Choosing moments to bound the energy of a nine-site piece of the square lattice in the Hubbard model

The sites, with one orbital each, lie on a square grid:

 1       2
 3   4   5   6
 7   8
     9

The nine nearest-neighbour bonds are 3–4–5–6, 7–8–9, 1–3, 2–5, 3–7 and 4–8. The Hamiltonian is H = −t Σ hᵢⱼ + U Σ nᵢ↑nᵢ↓, where hᵢⱼ = Σσ (c†ᵢσ cⱼσ + h.c.) hops along a bond. Here t = 1 and U = 12, so energies are in units of t.

E₀ is the lowest energy of this finite lattice model with nine electrons. Which of 12 families of constraints raise a lower bound on it most cheaply?

Bounds are rounded outwards (lower ones down, upper ones up), and in the table of candidates, shares between 1.5% and 2% are rounded down. Unless stated otherwise, gaps and percentages come from the printed numbers.

The one-electron levels are ±2.394, ±1.506, ±1 and 0 (three times), so nine free electrons leave an open shell, with three in the three orbitals at 0, at a total of −9.80. With the interaction, the best determinant found, with Sᶻ = 3/2, gives E₀ ≤ −1.4805, and a Lanczos vector of spin 3/2 over 15,876 determinants gives E₀ ≤ −1.8892. Their difference, 0.4087, serves as the correlation energy.

A ground state chosen with total Sᶻ = ½ makes the matrix ⟨A†B⟩ positive semidefinite for A, B in any list of operators, and has ⟨A†(Σnᵢ − 9)⟩ = ⟨A†(Sᶻ − ½)⟩ = 0, so the least ⟨H⟩ under these conditions is a lower bound. The first list has 1, cᵢσ, nᵢ, nᵢ↑nᵢ↓, cᵢ↑cᵢ↓, the spins Sᵢ and their adjoints. Averaging over particle–hole conjugation and the four permutations of the sites that preserve H leaves 161 unknown moments, and the bound is −9.8003, which up to rounding is no better than dropping the interaction. No state has the optimal moments found. They make site 5 empty, single and double with probabilities p₀ = 0.000, p₁ = 1.000 and p₂ = 0.000, for which Cauchy–Schwarz limits √(⟨h₂₅⟩² + ⟨h₄₅⟩² + ⟨h₅₆⟩²) to √(8p₁)(√p₀ + √p₂) = 0.00, yet they have √(1.224² + 0.939² + 1.224²) = 1.97.

At site 3 the equations of motion are
  [c₃↑, H] = −c₁↑ − c₄↑ − c₇↑ + 12n₃↓c₃↑,
  [n₃↓c₃↑, H] = 12n₃↓c₃↑ − (n₃↓c₁↑ − S⁻₃c₁↓ + c†₁↓c₃↑c₃↓) − (n₃↓c₄↑ − S⁻₃c₄↓ + c†₄↓c₃↑c₃↓) − (n₃↓c₇↑ − S⁻₃c₇↓ + c†₇↓c₃↑c₃↓).
They suggest some of these 12 candidates, each taken together with adjoints, spin-rotated images and i ↔ j:
- Hubbard operators: nᵢ↓cᵢ↑ on the 9 sites
- hops: Σσ c†ᵢσ cⱼσ on the 9 bonds
- singlet pairs: cᵢ↑cⱼ↓ − cᵢ↓cⱼ↑ on the 9 bonds
- spin-dressed electrons: Sᶻᵢcⱼ↑ + S⁻ᵢcⱼ↓ on the 9 bonds
- charge-dressed electrons: nᵢcⱼ↑ on the 9 bonds
- pair-dressed holes: c†ⱼ↓cᵢ↑cᵢ↓ on the 9 bonds
- electron triples: cᵢ↑cᵢ↓cⱼ↑ on the 9 bonds
- spin-dressed Hubbard operators: Sᶻᵢ(nⱼ↓ − ½)cⱼ↑ + S⁻ᵢ(nⱼ↑ − ½)cⱼ↓ on the 9 bonds
- distant charge dressings: nᵢcₖ↑ on the 11 pairs i, k two bonds apart
- distant hops: c†ᵢσ cₖσ′ on the 11 pairs i, k two bonds apart
- two-site density matrices: ρ ⪰ 0 on the 9 bonds
- three-site density matrices: ρ ⪰ 0 on the 13 connected triples

Each round tries every candidate left. The table gives the share of the remaining gap that it closes, and in brackets the moments that it adds. Of those that close at least 2% and a third of the round's largest share, the best per added moment is kept. A row ends when its family is kept. We stop after six rounds. Figures for sets whose bounds aren't printed use unrounded values.

candidate | round 1 | round 2 | round 3 | round 4 | round 5 | round 6
Hubbard operators | 90% (54) | 53% (54)
hops | 78% (98) | 3% (98) | 0.2% (88) | 0.2% (67) | 4% (145) | 9% (145)
singlet pairs | 79% (17)
spin-dressed electrons | 0% (141) | 47% (141) | 67% (180)
charge-dressed electrons | 86% (128) | 36% (128) | 15% (167) | 3% (232) | 10% (223) | 2% (304)
pair-dressed holes | 68% (118) | 4% (118) | 3% (162) | 2% (240) | 10% (240) | 2% (321)
electron triples | 0% (95) | 0% (95) | 0% (85) | 0% (69) | 0% (69) | 0% (69)
spin-dressed Hubbard operators | 0% (154) | 34% (154) | 63% (180) | 16% (235) | 41% (235)
distant charge dressings | 2% (170) | 0% (170) | 1% (204) | 1% (345) | 1.8% (321) | 2% (401)
distant hops | 1% (262) | 55% (248) | 11% (236) | 57% (211)
two-site density matrices | 65% (15) | 17% (15) | 1% (0) | 1% (0) | 2% (0) | 6% (0)
three-site density matrices | 89% (623) | 75% (615) | 54% (581) | 65% (492) | 21% (484) | 27% (408)

round | added | moments | largest block | seconds for the kept set | E₀ ≥ | gap/correlation energy
1 | singlet pairs | 178 | 12 | 0.06 | −3.5360 | 403%
2 | Hubbard operators | 232 | 12 | 0.09 | −2.6571 | 188%
3 | spin-dressed electrons | 412 | 22 | 0.2 | −2.1403 | 61%
4 | distant hops | 623 | 24 | 0.4 | −1.9984 | 27%
5 | spin-dressed Hubbard operators | 858 | 32 | 0.7 | −1.9536 | 16%
6 | three-site density matrices | 1266 | 32 | 2.3 | −1.9360 | 11%

The distant hops work together with the singlet pairs: they raise the bound by 0.116 in round 1, but by 0.909 in round 2. Once the singlet pairs are in, the gain from Hubbard operators falls from 7.142 to 0.8789. Leaving one family out of the final set multiplies its gap by 1.00 (singlet pairs), 2.2 (Hubbard operators), 2.2 (spin-dressed electrons), 1.00 (distant hops), 1.86 (spin-dressed Hubbard operators) and 1.38 (three-site density matrices).

Here are some uncertified moments of the optima found, beside the symmetry-averaged trial state's. Some spin correlations are left out.

moment | round 1 | round 2 | round 6 | trial state
⟨n₁↑n₁↓⟩ | 0.018 | 0.011 | 0.010 | 0.010
⟨n₂↑n₂↓⟩ | 0.017 | 0.011 | 0.009 | 0.009
⟨n₃↑n₃↓⟩ | 0.041 | 0.030 | 0.025 | 0.024
⟨n₄↑n₄↓⟩ | 0.044 | 0.030 | 0.024 | 0.021
⟨n₅↑n₅↓⟩ | 0.034 | 0.032 | 0.025 | 0.025
⟨n₇↑n₇↓⟩ | 0.037 | 0.020 | 0.016 | 0.016
⟨h₁₃⟩ | 0.641 | 0.558 | 0.458 | 0.468
⟨h₂₅⟩ | 0.632 | 0.552 | 0.430 | 0.445
⟨h₃₄⟩ | 0.859 | 0.519 | 0.390 | 0.357
⟨h₃₇⟩ | 0.862 | 0.536 | 0.402 | 0.386
⟨h₄₅⟩ | 0.759 | 0.545 | 0.409 | 0.347
⟨S₁·S₃⟩ | – | – | −0.449 | −0.467
⟨S₂·S₅⟩ | – | – | −0.407 | −0.432
⟨S₃·S₄⟩ | – | – | −0.346 | −0.310
⟨S₃·S₇⟩ | – | – | −0.366 | −0.357
⟨S₄·S₅⟩ | – | – | −0.359 | −0.275

With the multipliers checked in interval arithmetic, the families kept give −1.9360 ≤ E₀ ≤ −1.8892. For other values of U, here is the bracket with the first list and Hubbard operators, and the share of it that one more family closes.

U | −8 | −2 | 1 | 2 | 4 | 8 | 16
E₀ ≤ | −36.298 | −15.262 | −8.086 | −6.673 | −4.672 | −2.728 | −1.437
E₀ ≥ | −37.869 | −16.001 | −8.413 | −7.265 | −5.568 | −3.646 | −2.075
hops | 0% | 0% | 0% | 0% | 0% | 0% | 1%
singlet pairs | 0% | 0% | 0% | 0% | 0% | 0% | 1%
spin-dressed electrons | 14% | 12% | 72% | 68% | 64% | 65% | 69%
charge-dressed electrons | 35% | 26% | 10% | 12% | 15% | 15% | 14%
pair-dressed holes | 28% | 22% | 8% | 6% | 5% | 4% | 3%
electron triples | 0% | 0% | 0% | 0% | 0% | 0% | 0%
spin-dressed Hubbard operators | 7% | 4% | 11% | 16% | 24% | 48% | 67%
distant charge dressings | 20% | 22% | 14% | 10% | 5% | 1% | 0.3%
distant hops | 0% | 1% | 0% | 0% | 0% | 0% | 0%
two-site density matrices | 28% | 4% | <0.1% | 0% | 0% | <0.1% | 1%
three-site density matrices | 53% | 36% | 19% | 20% | 23% | 27% | 30%